Inner projections for two particles on a sphere around a magnetic monopole, with Rydberg-dressed repulsion

Two charged particles on a sphere that is pierced evenly by five flux quanta have H = ½(π₁² + π₂²) + V, with V = 100/(1 + r⁶) along the chord r, for unit radius. The π are kinetic momenta, every Landau level is kept, and there is no Zeeman term. E is the lowest level with total angular momentum 0, whose states are spatially antisymmetric.

Bounds are rounded outwards (lower ones down, upper ones up). Gaps come from the printed numbers.

Write the state as f(r) times the free state in the lowest Landau level. On f, H = 5/2 + K + V, and means ⟨…⟩ have the weight r¹¹ on [0, 2]. Here Krᵏ = ¼k(k + 12) rᵏ − k(k + 10) rᵏ⁻², so Kr² = −24 + 7r² and Kr³ = −39r + (45/4)r³. Its levels are 0, 7, 16, … ⟨Krᵏ⟩ = 0 and ⟨r⟩ = 24/13 give ⟨r²⟩ = 24/7, ⟨r³⟩ = 32/5, ⟨r⁴⟩ = 12, ⟨r⁵⟩ = 384/17, ⟨r⁶⟩ = 128/3, ⟨r⁷⟩ = 1536/19, ⟨r⁸⟩ = 768/5, ⟨r⁹⟩ = 2048/7, ⟨r¹⁰⟩ = 6144/11, ⟨r¹¹⟩ = 24576/23 and ⟨r¹²⟩ = 2048.

Schwarz's inequality gives V ≥ |g⟩⟨g|/⟨g²/V⟩ for any g. Choosing g = (K − ε)f makes this weaker repulsion solvable: it lifts as many of K's levels above ε as the quadratic form G = ⟨fg⟩ + ⟨g²/V⟩ has negative directions. Try f = 1, with Kf = 0 and 1/V = (1 + r⁶)/100:
⟨(1 + r⁶)f²⟩ = ⟨1 + r⁶⟩ = 1 + 128/3 = 131/3.
So G = (131/300)ε² − ε, negative from 0 to 2.290. Hence E − 5/2 ≥ 2.290.

At ε = 2.542, one level must be lifted:
f = 1 − 1.3r² + 0.24r³
g = 28.658 − 9.36r − 5.7954r² + 2.08992r³
⟨fg⟩ ≈ −8.890918
⟨g²/V⟩ ≈ 8.890366.
G ≈ −0.000552 < 0, so E − 5/2 ≥ 2.542. Bazley's projection on 1, 2, 4, 8 and 16 of K's eigenfunctions gives 2.290, 2.5373, 2.54244, 2.54269903 and 2.542699689.

Building f from the first n of 1, r², r³, …, with Rayleigh–Ritz in the same, encloses E − 5/2. Gaps are relative to V's shift of this level, about 2.54.
n | lower | upper | gap | time
2 | 2.5373 | 2.5444 | 0.28% | 9 ms
3 | 2.5421 | 2.5432 | 0.043% | 10 ms
4 | 2.54250 | 2.54277 | 0.011% | 20 ms
6 | 2.5426936 | 2.5427018 | 0.00032% | 20 ms
8 | 2.54269948 | 2.54269976 | 1.1×10⁻⁵% | 40 ms
12 | 2.5426996882 | 2.5426996893 | 4.3×10⁻⁸% | 90 ms
So, with Bazley's lower bound, 5.042699689 ≤ E ≤ 5.0426996893.